BC¹⁰⁺ at a bond length of 0.15: a lower bound from the local energy, built term by term

An electron moves around two fixed nuclei on the z axis: A, of charge 6, at z = −0.075, and B, of charge 5, at z = 0.075. Its distances are a from A and b from B. E is the ground-state energy. In atomic units, without the constant Coulomb energy between A and B,
  H = −∇²/2 + V, with V = −6/a − 5/b.
A large variational calculation gives E ≈ −46.7287 (computed), and the continuum starts at 0. The task is to prove a lower bound without a basis set.

The configurations are |a − b| ≤ 0.15 ≤ a + b. Let c = (a² + b² − 0.0225)/(2ab), the cosine of the angle between the directions to A and B. The lowest state is unique and has no nodes, so it is a function of a and b. With Δ = ∇²,
  |∇a|² = 1, |∇b|² = 1, ∇a·∇b = c, Δa = 2/a, Δb = 2/b.

The local energy of φ = exp(−S) is
  W = Hφ/φ = V + ΔS/2 − |∇S|²/2.
For any state ψ of this form, integration by parts gives ⟨ψ|H − W|ψ⟩ = ∫|∇ψ − ψ∇φ/φ|²/2 ≥ 0, so E ≥ inf W (Barta's inequality). Here S must be finite inside the region. It may have cusps, but no kink across a surface, which would add a delta function to W. W is concave in the coefficients of S, so optimizing them is a convex problem with one constraint for each configuration, and only a few constraints are active. Adding a multiple of f to S changes W at the rate Δf/2 − ∇S·∇f. It can raise the best bound by at most its coefficient times the sum of these rates, weighted by the active constraints' Lagrange multipliers. Limits are for ε → 0⁺. Where W diverges, the constraint is that its leading coefficient is not negative, and the rates are those of that coefficient. The rates use the printed coefficients. Multipliers and optimized values are only computed. The multipliers add up to 1, apart from those where W diverges, and negligible ones are left out. “Proved” means that W ≥ the bound, with its denominators cleared, was verified rigorously for all configurations by Bernstein subdivision. Proved bounds are rounded down, and the gaps and their percentages come from the bounds and E as printed.

Start with S = αa + βb, for which
  W = (α − 6)/a + (β − 5)/b − α²/2 − β²/2 − αβc.
With β = 5 and α = 6, E ≥ −60.5 is proved, which leaves a gap of 14 to the computed E.
At the optimum, the active constraints are:
  (1) a = 0.2, b = 0.35 (on the axis, on the side of A): W = −α²/2 − αβ − β²/2 + 5α + 20β/7 − 310/7, multiplier 1
  (2) a = 0.15 + ε, b = ε (at B): εW → β − 5, multiplier 8.1
  (3) a = ε, b = 0.15 + ε (at A): εW → α − 6, multiplier 6
Constraint (1) lies on a = b − 0.15, where
  W = (β − 5)/b − (α + β)²/2 + 20(α − 6)/(20b − 3).

Each new term comes from a scan of simple ones, with constants sized from the variational wave function. Every candidate in turn is added, with all the coefficients roughly optimized, and one is picked by how much of the gap it closes, with a penalty for a long Δf. The other candidates shown are sampled afterwards, favouring those that gain, but leaving out any that beat it or nearly tie. Pairs of the candidates shown are tried too, though some may be skipped. A pair is kept only if it looks clearly better than those tried that include the term picked and have no tiny coefficient. The search also tries dropping a term that it added earlier, or changing any constant in it. These tries are reported only when they are adopted.

Round 1. About 50 candidates are tried for a term γf, including these:
  f = ln(0.65 − a + b), Δf = −2/(a(0.65 − a + b)) + 2/(b(0.65 − a + b)) + 2(c − 1)/(0.65 − a + b)².
  f = ab/(0.3 + a + b), Δf = 2a/(b(0.3 + a + b)) + 2b/(a(0.3 + a + b)) + 2c/(0.3 + a + b) − 2a(2 + c)/(0.3 + a + b)² − 2b(2 + c)/(0.3 + a + b)² + 4ab(1 + c)/(0.3 + a + b)³.
  f = (a − b)⁶, Δf = 12(a − b)⁵/a − 12(a − b)⁵/b + 60(1 − c)(a − b)⁴.
  f = ln(a + b), Δf = 2/(a(a + b)) + 2/(b(a + b)) − 2(1 + c)/(a + b)².
  f = ln(0.2 − a + b), Δf = −2/(a(0.2 − a + b)) + 2/(b(0.2 − a + b)) + 2(c − 1)/(0.2 − a + b)².
With all the coefficients optimized again:
  f | rates at (1), (2), (3) | weighted sum | best γ | bound
  ln(0.65 − a + b) | −2.7, 2, −1.3 | 5.7 | 3.6 | −48.7
  ab/(0.3 + a + b) | −2.9, 0.33, 0.33 | 1.8 | 6.6 | −50.2
  (a − b)⁶ | −0.00098, −0.00046, −0.00046 | −0.0075 | −2300 | −53.9
  ln(a + b) | −32, 6.7, 6.7 | 62 | no gain (meaning under about 1% of what is left to gain)
  ln(0.2 − a + b) | −6.1, 20, −2.9 | 140 | 0.25 | −52.2
Keep ln(0.65 − a + b), so that S = αa + βb + γ ln(0.65 − a + b).
With γ = 3.6, β = −1.5 and α = 10.7, E ≥ −48.73 is proved, which leaves a gap of 2.0.
At the optimum, the active constraints are:
  (1) a = 0.177, b = 0.116 (on the side of B): multiplier 0.76
  (2) a = 0.072, b = 0.222 (on the axis, on the side of A): multiplier 0.24

Round 2. About 45 candidates are tried for a term δf, including these:
  f = ab/(0.3 + a + b).
  f = ab, Δf = 2a/b + 2b/a + 2c. It makes ε²W → −2δ² at a = 1/ε + 0.15, b = 1/ε, so δ = 0.
  f = ln(a² + b²), Δf = 12/(a² + b²) − 4a²/(a² + b²)² − 4b²/(a² + b²)² − 8abc/(a² + b²)².
  f = ln(0.1 + ab), Δf = 2a/(b(0.1 + ab)) + 2b/(a(0.1 + ab)) + 2c/(0.1 + ab) − a²/(0.1 + ab)² − b²/(0.1 + ab)² − 2abc/(0.1 + ab)².
  f = ln(0.02 + (a − b)²), Δf = 4(a − b)/(a(0.02 + (a − b)²)) − 4(a − b)/(b(0.02 + (a − b)²)) + 4(1 − c)/(0.02 + (a − b)²) + 8(a − b)²(c − 1)/(0.02 + (a − b)²)².
  f = a²/(0.02 + a²), Δf = 6/(0.02 + a²) − 14a²/(0.02 + a²)² + 8a⁴/(0.02 + a²)³.
With all the coefficients optimized again:
  f | rates at (1), (2) | weighted sum | best δ | bound
  ab/(0.3 + a + b) | 0.10, 1.5 | 0.44 | 2.7 | −47.75
  ln(a² + b²) | −26, −47 | −31 | −0.020 | −48.10
  ln(0.1 + ab) | 3.0, 11 | 4.9 | 0.24 | −47.68
  ln(0.02 + (a − b)²) | 11, −66 | −7.5 | −0.026 | −48.50
  a²/(0.02 + a²) | −15, 27 | −4.9 | −0.11 | −48.31
Keep ln(0.1 + ab), so that S = αa + βb + γ ln(0.65 − a + b) + δ ln(0.1 + ab).
With δ = 0.23, γ = 3, β = −0.89 and α = 9.45, E ≥ −47.7 is proved, which leaves a gap of 0.97.
At the optimum, the active constraints are:
  (1) a = 0.146, b = 0.296 (on the axis, on the side of A): multiplier 0.6
  (2) a = 0.132, b = 0.071 (on the side of B): multiplier 0.38
  (3) a = 0.04, b = 0.19 (on the axis, on the side of A): multiplier 0.02

Round 3. Try other constants in the term ln(0.65 − a + b), written as ln(0.15 + k − a + b):
  k = 0.1: −49.69
  k = 0.2: −48.62
  k = 1: −47.27
Keep k = 1, so that S = αa + βb + γ ln(1.15 − a + b) + δ ln(0.1 + ab).
With δ = 0.24, γ = 9.3, β = −4.37 and α = 12.83, E ≥ −47.28 is proved, which leaves a gap of 0.55.
At the optimum, the active constraints are:
  (1) a = 0.14, b = 0.29 (on the axis, on the side of A): multiplier 0.608
  (2) a = 0.13, b = 0.075 (on the side of B): multiplier 0.39
  (3) a = 0.05, b = 0.2 (on the axis, on the side of A): multiplier 0.002

Round 4. About 45 candidates are tried for a term ηf, including these:
  f = b²/(0.02 + b²), Δf = 6/(0.02 + b²) − 14b²/(0.02 + b²)² + 8b⁴/(0.02 + b²)³.
  f = ln(a² + b²).
  f = ab/(a + b), Δf = 2a/(b(a + b)) + 2b/(a(a + b)) + 2c/(a + b) − 2a(2 + c)/(a + b)² − 2b(2 + c)/(a + b)² + 4ab(1 + c)/(a + b)³.
  f = ab/(0.1 + ab), Δf = −(9 − 1200a² − 90ab − 1200b² + 4000a³b + 4000ab³)/(40ab(1 + 10ab)³).
  f = (a − b)²/(0.01 + (a − b)²).
  f = a²/(0.02 + a²).
  f = ln(0.35 − a + b), Δf = −2/(a(0.35 − a + b)) + 2/(b(0.35 − a + b)) + 2(c − 1)/(0.35 − a + b)².
With all the coefficients optimized again:
  f | rates at (1), (2), (3) | weighted sum | best η | bound
  b²/(0.02 + b²) | −10, 44, −18 | 11 | 0.015 | −47.12
  ln(a² + b²) | −53, 96, −34 | 5.1 | 0.0056 | −47.26
  ab/(a + b) | −1.8, 1.4, 5.4 | −0.54 | −0.14 | −47.22
  ab/(0.1 + ab) | −8.7, 9.9, 20 | −1.4 | −0.065 | −47.22
  (a − b)²/(0.01 + (a − b)²) | −10, −29, −43 | −17 | −0.0019 | −47.24
  a²/(0.02 + a²) | −20, −0.054, 65 | −12 | −0.012 | −47.17
  ln(0.35 − a + b) | −7.4, 8.0, −30 | −1.4 | −0.20 | −47.02
Keep ln(0.35 − a + b), so that S = αa + βb + γ ln(1.15 − a + b) + δ ln(0.1 + ab) + η ln(0.35 − a + b).
With η = −0.2, δ = 0.24, γ = 11.3, β = −5.572 and α = 14.017, E ≥ −47.03 is proved, which leaves a gap of 0.30.
At the optimum, the active constraints are:
  (1) a = 0.132, b = 0.085 (on the side of B): multiplier 0.3
  (2) a = 0.157, b = 0.307 (on the axis, on the side of A): multiplier 0.28
  (3) a = 0.31, b = 0.16 (on the axis, on the side of B): multiplier 0.24
  (4) a = 0.068, b = 0.154 (on the side of A): multiplier 0.18

Round 5. About 45 candidates are tried for a term ζf, including these:
  f = ab. It makes ε²W → −2ζ² at a = 1/ε + 0.15, b = 1/ε, so ζ = 0.
  f = ln(0.3 + a² + b²), Δf = (369 + 400a² + 400b²)/(3 + 10a² + 10b²)².
  f = ab/(0.1 + a + b), Δf = 2a/(b(0.1 + a + b)) + 2b/(a(0.1 + a + b)) + 2c/(0.1 + a + b) − 2a(2 + c)/(0.1 + a + b)² − 2b(2 + c)/(0.1 + a + b)² + 4ab(1 + c)/(0.1 + a + b)³.
  f = ln(0.03 + a² + b²), Δf = 500(9 + 80a² + 80b²)/(3 + 100a² + 100b²)².
With all the coefficients optimized again:
  f | rates at (1), (2), (3), (4) | weighted sum | best ζ | bound
  ln(0.3 + a² + b²) | 11.4, −8.50, −8.76, 10.4 | 0.81 | 0.20 | −46.898
  ab/(0.1 + a + b) | 1.2, −1.9, −2.0, 2.2 | −0.26 | −0.50 | −46.925
  ln(0.03 + a² + b²) | 53, −36, −37, 42 | 4.5 | 0.022 | −46.946
Keep ln(0.3 + a² + b²), so that S = αa + βb + γ ln(1.15 − a + b) + δ ln(0.1 + ab) + η ln(0.35 − a + b) + ζ ln(0.3 + a² + b²).
With ζ = 0.2, η = −0.25, δ = 0.1, γ = 13.35, β = −7.21 and α = 15.67, E ≥ −46.9 is proved, which leaves a gap of 0.17.
At the optimum, the active constraints are:
  (1) a = 0.139, b = 0.087 (on the side of B): multiplier 0.28
  (2) a = 0.3, b = 0.26 (on the side of B): multiplier 0.28
  (3) a = 0.061, b = 0.166 (on the side of A): multiplier 0.24
  (4) a = 0.35, b = 0.2 (on the axis, on the side of B): multiplier 0.18
  (5) a = 0.19, b = 0.04 (on the axis, on the side of B): multiplier 0.02

Round 6. About 45 candidates are tried for a term κf, including these:
  f = ab/(0.05 + ab), Δf = −(9 − 1200a² − 180ab − 1200b² + 8000a³b + 8000ab³)/(20ab(1 + 20ab)³).
  f = ln(0.05 + b²), Δf = 6/(0.05 + b²) − 4b²/(0.05 + b²)².
  f = (a − b)²/(0.01 + (a − b)²).
  f = ln(0.2 − a + b).
  f = ln(a + b).
  f = a²/(0.1 + a²), Δf = 6/(0.1 + a²) − 14a²/(0.1 + a²)² + 8a⁴/(0.1 + a²)³.
With all the coefficients optimized again:
  f | rates at (1), (2), (3), (4), (5) | weighted sum | best κ | bound
  ab/(0.05 + ab) | 9.3, −13, 18, −15, 45 | 1.5 | 0.039 | −46.870
  ln(0.05 + b²) | 32, −22, 5.3, −18, 43 | 1.7 | 0.0031 | −46.895
  (a − b)²/(0.01 + (a − b)²) | −14, 5.5, −70, −6.1, −56 | −21 | −0.00028 | −46.895
  ln(0.2 − a + b) | −6.9, −1.7, −35, 43, 390 | 4.7 | 0.0053 | −46.886
  ln(a + b) | 13, −24, 14, −26, 16 | −4.1 | −0.024 | −46.808
  a²/(0.1 + a²) | 6.01, −11.4, 18.4, −11.5, −7.88 | 0.68 | 0.0043 | −46.896
Keep ln(a + b), so that S = αa + βb + γ ln(1.15 − a + b) + δ ln(0.1 + ab) + η ln(0.35 − a + b) + ζ ln(0.3 + a² + b²) + κ ln(a + b).
With κ = −0.024, ζ = 0.13, η = −0.25, δ = 0.055, γ = 13.33, β = −7.001 and α = 15.842, E ≥ −46.81 is proved, which leaves a gap of 0.081.

In all, S = 15.842a − 7.001b + 13.33 ln(1.15 − a + b) + 0.055 ln(0.1 + ab) − 0.25 ln(0.35 − a + b) + 0.13 ln(0.3 + a² + b²) − 0.024 ln(a + b)
gives E ≥ −46.81. The gap is 0.59% of the first one, and 0.17% of the binding energy. Optimized, all the terms give −46.808, and leaving out one that was added earlier would give:
  without ln(1.15 − a + b): −48.04
  without ln(0.1 + ab): −46.826
  without ln(0.35 − a + b): −47.12
  without ln(0.3 + a² + b²): −46.910